Which solvable potential comes closest to a sum of two powers in five dimensions?

In the continuum in five dimensions, H = −∇² + V(r) (ħ = 1, mass ½), with V(r) = r^(3/2) + 4√r. With n radial nodes, bound the levels (n = 0, ℓ = 0), (n = 0, ℓ = 2), (n = 1, ℓ = 1) and (n = 2, ℓ = 0) by pointwise comparison with solvable potentials. Errors, in brackets, are relative to the kinetic energy.

Bounds are rounded outwards (lower ones down, upper ones up). Errors and the gap come from the printed numbers.

Let U be V plus the centrifugal term. If U − W ≥ c everywhere, min–max puts each level above c plus W's level, and U − W ≤ c puts it below. Each c is proved in interval arithmetic, for rounded parameters. Only some of the forms tried are listed. On each side the last is the best, leaving aside any that barely improves on a simpler one. Errors are measured from the middle of the node count's interval.

For n = 0, ℓ = 0, U = r^(3/2) + 4√r + 2/r², and a validated node count gives 9.2402 < E < 9.2403, with a kinetic energy near 2.59.
- The Coulomb form, W = s(s − 1)/r² − b/r, has the level −b²/(2n + 2s)². With s = 2 and b = 6: W = 2/r² − 6/r and U − W ≥ 10.657, tightest at r ≈ 1.3. Adding −(6/4)² ≈ −2.250 gives E ≥ 8.40 (32%).
- The Pöschl–Teller form, W = α²s(s − 1)/sinh²(αr) − α²b(b + 1) sech²(αr), has the level −α²(b − s − 2n)² if b > s + 2n. With α = 0.36, s = 1.88 and b = 9.28: W = 0.21441024/sinh²(0.36r) − 12.36363264 sech²(0.36r) and U − W ≥ 16.293, tightest at r ≈ 0.84 and 1.9. Adding −(0.36·7.4)² ≈ −7.0969 gives E ≥ 9.196 (1.7%).
- From below, the search found no gain from moving s away from 2 in the Coulomb form.
- The oscillator form, W = s(s − 1)/r² + b²r², has the level b(4n + 2s + 1). With s = 2 and b = 1.07: W = 2/r² + 1.1449r² and U − W ≤ 4.161, tightest at r ≈ 1.5. Adding 1.07·5 ≈ 5.350 gives E ≤ 9.52 (11%).
- The trigonometric Rosen–Morse form, W = s(s − 1)α²/sin²(αr) − bα cot(αr), has the level −b²/(2n + 2s)² + α²(n + s)² inside a wall at π/α. With α = 0.74, s = 2.54 and b = 6.08: W = 2.14199216/sin²(0.74r) − 4.4992 cot(0.74r) and U − W ≤ 7.2357, tightest at r ≈ 0.85 and 2.0. Adding 1.8796² − (6.08/5.08)² ≈ 2.1004 gives E ≤ 9.337 (3.7%).
- From above, the search found no gain from moving s away from 2 in the oscillator form.
The gap is 5.4%. This is how far the two best curves lie from U:
r | 0.58 | 0.95 | 1.4 | 2 | 2.6
probability inside r | 2% | 15% | 47% | 85% | 98%
Pöschl–Teller, below | 0.133 | 0.008 | 0.028 | 0.002 | 0.175
trigonometric Rosen–Morse, above | 0.340 | 0.010 | 0.054 | 0.001 | 0.389

For n = 0, ℓ = 2, U = r^(3/2) + 4√r + 12/r², and a validated node count gives 13.1702 < E < 13.1703, with a kinetic energy near 3.97.
- Coulomb, with s = 4 and b = 15.3: W = 12/r² − 15.3/r and U − W ≥ 16.124, tightest at r ≈ 2.1. Adding −(15.3/8)² ≈ −3.658 gives E ≥ 12.46 (18%).
- Pöschl–Teller, with α = 0.21, s = 3.76 and b = 21.9: W = 0.45765216/sinh²(0.21r) − 22.116591 sech²(0.21r) and U − W ≥ 27.6625, tightest at r ≈ 1.6. Adding −(0.21·18.14)² ≈ −14.51153 gives E ≥ 13.150 (0.51%).
- Oscillator, with s = 4 and b = 0.892: W = 12/r² + 0.795664r² and U − W ≤ 5.347, tightest at r ≈ 2.3. Adding 0.892·9 ≈ 8.028 gives E ≤ 13.38 (5.3%).
- Trigonometric Rosen–Morse, with α = 0.49, s = 4.98 and b = 14.6: W = 4.75887804/sin²(0.49r) − 7.154 cot(0.49r) and U − W ≤ 9.402, tightest at r ≈ 1.5 and 2.7. Adding 2.4402² − (14.6/9.96)² ≈ 3.8058 gives E ≤ 13.208 (0.95%).

For n = 1, ℓ = 1, U = r^(3/2) + 4√r + 6/r², and a validated node count gives 14.5797 < E < 14.5798, with a kinetic energy near 4.51.
- Coulomb, with s = 3 and b = 15.5: W = 6/r² − 15.5/r and U − W ≥ 16.22, tightest at r ≈ 2.1. Adding −(15.5/8)² ≈ −3.754 gives E ≥ 12.46 (47%).
- Pöschl–Teller, with α = 0.22, s = 2.81 and b = 20.8: W = 0.24616724/sinh²(0.22r) − 21.946496 sech²(0.22r) and U − W ≥ 26.8941, tightest at r ≈ 1.1. Adding −(0.22·15.99)² ≈ −12.3749 gives E ≥ 14.519 (1.3%).
- Oscillator, with s = 3 and b = 0.845: W = 6/r² + 0.714025r² and U − W ≤ 5.817, tightest at r ≈ 2.6. Adding 0.845·11 ≈ 9.295 gives E ≤ 15.12 (12%).
- Trigonometric Rosen–Morse, with α = 0.51, s = 3.94 and b = 12.8: W = 3.01289436/sin²(0.51r) − 6.528 cot(0.51r) and U − W ≤ 10.053, tightest at r ≈ 1.1 and 3.1. Adding 2.5194² − (12.8/9.88)² ≈ 4.669 gives E ≤ 14.73 (3.3%).

For n = 2, ℓ = 0, U = r^(3/2) + 4√r + 2/r², and a validated node count gives 15.991 < E < 15.992, with a kinetic energy near 5.05.
- Coulomb, with s = 2 and b = 15.4: W = 2/r² − 15.4/r and U − W ≥ 16.172, tightest at r ≈ 2.1. Adding −(15.4/8)² ≈ −3.706 gives E ≥ 12.46 (70%).
- Pöschl–Teller, with α = 0.23, s = 1.86 and b = 20: W = 0.08461884/sinh²(0.23r) − 22.218 sech²(0.23r) and U − W ≥ 26.423, tightest at r ≈ 0.75 and 3.4. Adding −(0.23·14.14)² ≈ −10.577 gives E ≥ 15.84 (3.0%).
- Oscillator, with s = 2 and b = 0.813: W = 2/r² + 0.660969r² and U − W ≤ 6.197, tightest at r ≈ 2.8. Adding 0.813·13 ≈ 10.569 gives E ≤ 16.77 (15%).
- Trigonometric Rosen–Morse, with α = 0.53, s = 2.98 and b = 11.1: W = 1.65742236/sin²(0.53r) − 5.883 cot(0.53r) and U − W ≤ 10.684, tightest at r ≈ 0.83 and 3.4. Adding 2.6394² − (11.1/9.96)² ≈ 5.724 gives E ≤ 16.41 (8.3%).

By these comparisons, the step from (n = 0, ℓ = 2) up to (n = 1, ℓ = 1) is between 1.31 and 1.58, which proves their order.